Three lower bounds compared for a Hulthén potential with exponential terms

(a) A particle in three dimensions has H = −∇² + V with V = −16/(e^r − 1) + 16e^(−r) + e^(−2r) (ħ²/2m = 1). E₀ is its lowest energy. Bound E₀ by a solvable potential, by a factorization and by Temple's inequality.
(b) As in (a), with V = −16/(e^r − 1) + 16e^(−r) + 2e^(−2r).

Bounds are rounded outwards (lower ones down, upper ones up), and energy variances are rounded up. Gaps, percentages and ratios of misses come from the rounded numbers as printed.

(a) The ground state has no node, so work among s states. On u = rψ, with u(0) = 0, H acts as −u″ + Vu. Put z = 1 − e^(−r) ∈ (0, 1), so that z′ = 1 − z and V = −16/z + 33 − 18z + z².

The Hulthén potential V₀ = −16/z has levels eₙ = −(16 + (n + 1)²)²/(2n + 2)² while (n + 1)² < 16, and a continuum from −16. Since
  V − V₀ − 16 = 17 − 18z + z² = (1 − z)(17 − z) ≥ 0
min–max gives E₀ ≥ −289/4 + 16 = −225/4.

For real W(r), integrating ‖u′ + Wu‖² by parts gives H = A†A + U, with A = d/dr + W and U = V + W′ − W² (it is enough to treat u that vanish near r = 0). As A†A ≥ 0, E₀ ≥ inf U, and a number lies under U if the difference can be written with no negative term. With W = a/z + b + kz, U = −(a² + a)/z² + (−2ab + a − 16)/z − 2ak − b² + k + 33 − (2bk + k + 18)z + (1 − k²)z², and inf U is largest near a = −1.00, b = 8.50 and k = −1.00. For W = −1/z + 17/2 − z,
  W′ = 1/z² − 1/z − 1 + z and W² = 1/z² − 17/z + 297/4 − 17z + z²
  U = −169/4
so E₀ ≥ −169/4 = −42.25.

Let E₁ be the bottom of the rest of the spectrum in this sector. The Hulthén potential V₀ = −17/z has levels eₙ = −(17 + (n + 1)²)²/(2n + 2)² while (n + 1)² < 17, and a continuum from −17. Since
  z(V − V₀ − 17) = 1 + 16z − 18z² + z³ = (1 − z)[z(17 − z) + 1] ≥ 0
min–max gives E₁ ≥ −441/16 + 17 = −169/16 > −12. If E₁ ≥ ρ, then (H − E₀)(H − ρ) ≥ 0, so a state of mean energy η < ρ and variance σ² gives Temple's bounds η − σ²/(ρ − η) ≤ E₀ ≤ η.

For u = (1 − z/2)φ with φ = z e^(−7r), (H + 42)u = (2 − 15z + 10z² − z³/2)φ. Averaging over the normalized φ², ⟨zⁿ⁺¹⟩/⟨zⁿ⟩ = (n + 3)/(n + 17), so ⟨z⟩ = 3/17, ⟨z²⟩ = 2/51, ⟨z³⟩ = 10/969, ⟨z⁴⟩ = 1/323, ⟨z⁵⟩ = 1/969 and ⟨z⁶⟩ = 4/10659. Then
  ‖u‖² = ⟨1 − z + z²/4⟩ = 1 − 3/17 + 1/102 = 5/6
  (u, (H + 42)u) = ⟨2 − 16z + 35z²/2 − 11z³/2 + z⁴/4⟩ = 2 − 48/17 + 35/51 − 55/969 + 1/1292 = −749/3876
  ‖(H + 42)u‖² = ⟨4 − 60z + 265z² − 302z³ + 115z⁴ − 10z⁵ + z⁶/4⟩ = 4 − 180/17 + 530/51 − 3020/969 + 115/323 − 10/969 + 1/10659 = 11012/10659
so η = −42 + (−749/3876)/(5/6) = −136409/3230 and σ² = (11012/10659)/(5/6) − (749/3230)² < 1.19. Thus E₀ ≥ −136409/3230 − 1.19/(−12 + 136409/3230) > −42.2713.

So −42.2500 ≤ E₀ ≤ −42.2318, a gap of 0.043% of the binding energy. Numerically (uncertified) E₀ ≈ −42.25000. On the same scale the lower bounds −56.2500, −42.2500 and −42.2713 miss it by 33%, under 0.0001% and 0.050%, and the upper by 0.043%.

(b) Put z = 1 − e^(−r) ∈ (0, 1), so that z′ = 1 − z and V = −16/z + 34 − 20z + 2z².

The Hulthén potential V₀ = −16/z has levels eₙ = −(16 + (n + 1)²)²/(2n + 2)² while (n + 1)² < 16, and a continuum from −16. Since
  V − V₀ − 16 = 18 − 20z + 2z² = (1 − z)(18 − 2z) ≥ 0
min–max gives E₀ ≥ −289/4 + 16 = −225/4.

With W = a/z + b, U = −(a² + a)/z² + (−2ab + a − 16)/z + 34 − b² − 20z + 2z², and inf U is largest near a = −0.941 and b = 7.91. For W = 47/6 − 11/(12z),
  W′ = 11/(12z²) − 11/(12z) and W² = 121/(144z²) − 517/(36z) + 2209/36
  U = 11/(144z²) − 23/(9z) − 985/36 − 20z + 2z²
  z²(U + 1205/24) = 11/144 − 23z/9 + 1645z²/72 − 20z³ + 2z⁴ = (z − 1/16)²[(1 − z)(71/4 − 2z) + 589/384] + (313/288)(z − 1/32)² ≥ 0
so E₀ ≥ −1205/24 > −50.209.

The Hulthén potential V₀ = −17/z has levels eₙ = −(17 + (n + 1)²)²/(2n + 2)² while (n + 1)² < 17, and a continuum from −17. Since
  z(V − V₀ − 17) = 1 + 17z − 20z² + 2z³ = (1 − z)[z(18 − 2z) + 1] ≥ 0
min–max gives E₁ ≥ −441/16 + 17 = −169/16 > −12.

For u = (1 − z/2)φ with φ = z e^(−7r), (H + 42)u = (3 − 35z/2 + 12z² − z³)φ. Averaging over the normalized φ², ⟨zⁿ⁺¹⟩/⟨zⁿ⟩ = (n + 3)/(n + 17), so ⟨z⟩ = 3/17, ⟨z²⟩ = 2/51, ⟨z³⟩ = 10/969, ⟨z⁴⟩ = 1/323, ⟨z⁵⟩ = 1/969 and ⟨z⁶⟩ = 4/10659. Then
  ‖u‖² = ⟨1 − z + z²/4⟩ = 1 − 3/17 + 1/102 = 5/6
  (u, (H + 42)u) = ⟨3 − 19z + 83z²/4 − 7z³ + z⁴/2⟩ = 3 − 57/17 + 83/102 − 70/969 + 1/646 = 126/323
  ‖(H + 42)u‖² = ⟨9 − 105z + 1513z²/4 − 426z³ + 179z⁴ − 24z⁵ + z⁶⟩ = 9 − 315/17 + 89/6 − 1420/323 + 179/323 − 8/323 + 4/10659 = 30643/21318
so η = −42 + (126/323)/(5/6) = −67074/1615 and σ² = (30643/21318)/(5/6) − (756/1615)² < 1.51. Thus E₀ ≥ −67074/1615 − 1.51/(−12 + 67074/1615) > −41.584.

So −41.584 ≤ E₀ ≤ −41.531, a gap of 0.13% of the binding energy. Numerically (uncertified) E₀ ≈ −41.5549. On the same scale the lower bounds −56.250, −50.209 and −41.584 miss it by 35%, 21% and 0.070%, and the upper by 0.058%. Here Temple's inequality comes 8.6541/0.0291 ≈ 297 times closer than the factorization.